The three lowest ¹P° levels of Be²⁺, with the repulsion screened at κ = 2

Two electrons move in continuous space around a fixed nucleus of charge 4. In atomic units,
H = p₁²/2 + p₂²/2 − 4/r₁ − 4/r₂ + exp(−2r₁₂)/r₁₂.
The ¹P° sector has L = 1, odd parity and symmetry in the positions of 1 and 2. Its continuum starts at E∞ = −8, the 1s energy of Be³⁺. Enclose its lowest levels E₁ ≤ E₂ ≤ E₃, relative to the binding energies Bₖ = E∞ − Eₖ, taking the bound on E₄ from a homotopy.

Bounds and the final ranges are rounded outwards (lower ends down, upper ends up), but Ritz values along the path to the nearest. Gaps, shortfalls and margins come from the printed numbers, unless stated otherwise.

The start. Dropping exp(−2r₁₂)/r₁₂ leaves the hydrogenic H(0), whose lowest ¹P° levels are at least −10.0000 (1s2p), −8.8889 (1s3p), −8.5000 (1s4p), −8.3200 (1s5p), −8.2223 (1s6p), −8.1633 (1s7p), −8.1250 (1s8p), −8.0988 (1s9p) and −8.0800 (1s10p).

The homotopy. H(t) = H(0) + t × exp(−2r₁₂)/r₁₂ increases with t, so a lower bound on a level holds for all later t. Each step picks a t at which level j is still under the known bound ρ on level j + 1, and bounds level j by Temple's inequality, Eⱼ ≥ ⟨H⟩ − σ²/(ρ − ⟨H⟩), for a function of 161 terms with variance σ². It starts from H(0)'s level 6, and rounds each bound down:
t | known | ⟨H(t)⟩ | σ² | new
1 | E₆ ≥ −8.1633 | −8.21557 | 2.11e-5 | E₅ ≥ −8.216
1 | E₅ ≥ −8.216 | −8.29259 | 0.001248 | E₄ ≥ −8.3089
So the index falls from 6 to 4, and that level's Ritz value at t = 1 is −8.3087.

The lowest Ritz values along the path, in the homotopy's space of 161 terms:
t | E₁ | E₂ | E₃ | E₄ | E₅
0 | −10.0000 | −8.8889 | −8.5000 | −8.3200 | −8.2222
0.25 | −9.9429 | −8.8743 | −8.4940 | −8.3170 | −8.2205
0.5 | −9.8908 | −8.8605 | −8.4884 | −8.3141 | −8.2188
0.75 | −9.8432 | −8.8474 | −8.4829 | −8.3113 | −8.2172
1 | −9.7995 | −8.8351 | −8.4778 | −8.3087 | −8.2157

Temple and Lehmann. Take the bound on E₄ as ρ = −8.3089. No level lies between E₃ and ρ, so (H − E₃)(H + 8.3089) ≥ 0. Any ψ with ⟨H⟩ < −8.3089 and variance σ² then gives E₃ ≥ ⟨H⟩ − σ²/(−8.3089 − ⟨H⟩). Temple's bound uses the third Rayleigh–Ritz function, and Lehmann's the function that maximizes the right-hand side, among
ψ = [w₂P(Ω) + w₁P(Ω − 2)] exp(−4r₁ − 0.75r₂) + w₂P(Ω − 2) exp(−6r₁ − 6r₂) + (1 ↔ 2),
where wⱼ = xⱼ + iyⱼ, and each P(n) is any polynomial of degree n in r₁, r₂, r₁₂ (absent for n < 0). The table gives the Ritz upper bound, that function's variance, the two lower bounds, and the gap from Lehmann to Ritz.
Ω | terms | Ritz | σ² | Temple | Lehmann | gap/B₃ | seconds
1 | 4 | −0.82 | 22.9 | – | – | – | 0.04
2 | 12 | −8.441 | 0.0231 | −8.62 | −8.512 | 0.15 | 0.1
3 | 28 | −8.472 | 0.0181 | −8.59 | −8.487 | 0.031 | 0.2
4 | 55 | −8.4774 | 0.00477 | −8.506 | −8.4803 | 0.0061 | 0.5
5 | 96 | −8.47775 | 0.00130 | −8.4855 | −8.47822 | 9.8e-4 | 1
6 | 154 | −8.47777 | 2.62e-4 | −8.4794 | −8.47799 | 4.6e-4 | 3
Up to Ω = 1 the Ritz value exceeds −8.3089, so no lower bound is given. Interval arithmetic certifies −8.47799 ≤ E₃ ≤ −8.47777, and the upper bound gives the scale B₃ ≈ 0.4778.

A certificate of 10 terms:
ψ = (r₂ + 0.0167r₁₂ − 0.751r₂² − 0.00213r₁₂² + 0.115r₂³) w₂ exp(−4r₁ − 0.75r₂) + (0.0323 − 0.00988r₂) w₁ exp(−4r₁ − 0.75r₂) + (2.79r₂ + 2.88r₁ + 0.718r₁₂) w₂ exp(−6r₁ − 6r₂) + (1 ↔ 2)
has ⟨H⟩ ≈ −8.39265 and σ² ≈ 0.00787. Subtracting 0.00787/0.08375 gives E₃ ≥ −8.4867, which is 0.019 B₃ short of the upper bound. Refitting without each term in turn, with unrounded coefficients, multiplies the shortfall by 7.5, 1.0, 13, 1.0, 20, 1.0, 1.0, 1.1, 1.2, 1.0.

Where the slack in E₃ is. By quadrature, each range of the larger distance holds these shares of the Ritz function's probability and variance:
max(r₁, r₂) | probability at Ω = 5 | σ² at Ω = 2 | σ² at Ω = 5
below 0.1 | < 0.1% | 1.3% | 7.8%
0.1 to 0.9 | 2.7% | 69.3% | 73.9%
0.9 to 6 | 40.7% | 23.5% | 15.9%
6 to 20 | 56.6% | 5.9% | 2.4%
above 20 | < 0.1% | < 0.1% | < 0.1%

Level 2. The lower bound on E₃, rounded down, now serves as ρ = −8.478, with
ψ = [w₂P(Ω) + w₁P(Ω − 2)] exp(−4r₁ − 1.7r₂) + w₂P(Ω − 2) exp(−6r₁ − 6r₂) + (1 ↔ 2).
Ω | terms | Ritz | σ² | Temple | Lehmann | gap/B₂ | seconds
1 | 4 | −8.556 | 1.14 | −24 | −9.9 | 1.6 | 0.05
2 | 12 | −8.820 | 0.1127 | −9.15 | −8.94 | 0.14 | 0.2
3 | 28 | −8.833 | 0.02204 | −8.896 | −8.851 | 0.022 | 0.3
4 | 55 | −8.83505 | 0.00182 | −8.8402 | −8.8373 | 0.0027 | 0.6
5 | 96 | −8.83510 | 2.10e-4 | −8.83569 | −8.83538 | 3.4e-4 | 1
6 | 154 | −8.835103 | 1.77e-5 | −8.835153 | −8.835129 | 3.1e-5 | 3
At Ω = 2, by the unrounded values, Lehmann gives up about 0.0040 in ⟨H⟩ to cut σ² from 0.1127 to 0.0402. So −8.835129 ≤ E₂ ≤ −8.835103, and the upper bound gives the scale B₂ ≈ 0.8351.

A certificate of 9 terms:
ψ = (1 − 0.23r₂ + 0.3r₁₂ − 0.063r₁r₂ + 0.063r₁r₁₂ − 0.16r₁₂² − 0.14r₂³ − 0.085r₂²r₁₂ + 0.078r₂r₁₂²) w₂ exp(−4r₁ − 1.7r₂) + (1 ↔ 2)
has ⟨H⟩ ≈ −8.8322 and σ² ≈ 0.0110. Subtracting 0.0110/0.3542 gives E₂ ≥ −8.864, which is 0.035 B₂ short of the upper bound. Refitted without each term in turn, the shortfall grows by factors of 11, 1.6, 3.5, 1.2, 1.2, 2.8, 3.2, 1.2, 1.5.

What mattered for E₂. With the space at Ω = 5 restricted in one way at a time, the unrounded bounds lie this far from the unrounded Ritz value at Ω = 6, in units of B₂:
restriction | terms | Ritz above | Lehmann below
full space | 96 | 3.1e-6 | 3.2e-4
without exp(−6r₁ − 6r₂) | 76 | 2.1e-5 | 0.0021
no r₁₂ in P | 41 | 0.0013 | 0.040
even powers of r₁₂ in P | 60 | 4.3e-4 | 0.037
P linear in r₁₂ | 68 | 8.6e-5 | 0.014
P quadratic in r₁₂ | 84 | 7.9e-6 | 0.0017
only the factor w₂ | 76 | 3.6e-6 | 3.5e-4

Level 1. The lower bound on E₂, rounded down, now serves as ρ = −8.836, with
ψ = [w₂P(Ω) + w₁P(Ω − 2)] exp(−4r₁ − 2.5r₂) + w₂P(Ω − 2) exp(−6r₁ − 6r₂) + (1 ↔ 2).
Ω | terms | Ritz | σ² | Temple | Lehmann | gap/B₁ | seconds
0 | 1 | −9.48 | 1.94 | −12.5 | −12.5 | 1.7 | 0.02
1 | 4 | −9.78 | 0.214 | −10.01 | −9.93 | 0.083 | 0.03
2 | 12 | −9.7986 | 0.0275 | −9.828 | −9.812 | 0.0074 | 0.1
3 | 28 | −9.7994 | 0.00396 | −9.8036 | −9.8015 | 0.0012 | 0.3
4 | 55 | −9.799516 | 4.99e-4 | −9.80004 | −9.79980 | 1.6e-4 | 0.6
5 | 96 | −9.799520 | 5.92e-5 | −9.799582 | −9.799554 | 1.9e-5 | 1
6 | 154 | −9.79952048 | 5.72e-6 | −9.7995265 | −9.7995238 | 1.8e-6 | 3
So −9.7995238 ≤ E₁ ≤ −9.79952048, and the upper bound gives the scale B₁ ≈ 1.800.

A certificate of 8 terms:
ψ = (1 + 0.98r₂ + 0.5r₁₂ − 0.21r₁r₂ + 0.21r₁r₁₂ − 0.29r₁₂² + 0.34r₂³ + 0.055r₁₂³) w₂ exp(−4r₁ − 2.5r₂) + (1 ↔ 2)
has ⟨H⟩ ≈ −9.7928 and σ² ≈ 0.0179. Subtracting 0.0179/0.9568 gives E₁ ≥ −9.812, which is 0.0069 B₁ short of the upper bound. Refitted without each term in turn, the shortfall grows by factors of 22, 8.4, 5.0, 1.6, 1.6, 2.5, 4.4, 1.5.

Uncertified moments of three trial functions for E₁, where a cusp is the mean logarithmic slope of ψ at contact:
function | Ritz, Ω = 2 | Lehmann, Ω = 2 | Ritz, Ω = 6
⟨r₁⟩ = ⟨r₂⟩ | 0.8831 | 0.8728 | 0.8881
⟨r₁₂⟩ | 1.424 | 1.404 | 1.434
⟨1/r₁₂⟩ | 0.9033 | 0.9115 | 0.9005
cusp in r₁ (Kato's value: −4) | −4.003 | −3.998 | −4.000

What the starting level buys:
start at t = 0 | steps in t | E₄ ≥ | margin over E₃'s upper bound, in B₃
E₄ ≥ −8.32 | none | −8.32 | 0.33
E₅ ≥ −8.2223 | 1 | −8.309 | 0.35
E₆ ≥ −8.1633 | 1, 1 | −8.3089 | 0.35
E₇ ≥ −8.125 | 1, 1, 1 | −8.3089 | 0.35
E₈ ≥ −8.0988 | 1, 1, 1, 1 | −8.3089 | 0.35
E₉ ≥ −8.08 | 1, 1, 1, 1, 1 | −8.3089 | 0.35

What follows. One unit of energy is about 27.211 eV, and the approximate values come from the lower ends. The last 2 columns show how far each lower bound falls short of the best upper one, divided by that level's scale.
k | Bₖ | ≈ Bₖ in eV | H(0) | Lehmann
1 | 1.79952048 to 1.79952380 | 49.0 | 0.11 | 1.8e-6
2 | 0.835103 to 0.835129 | 22.7 | 0.064 | 3.1e-5
3 | 0.47777 to 0.47799 | 13.0 | 0.047 | 4.6e-4
The fourth ¹P° level is bound by at most 0.31.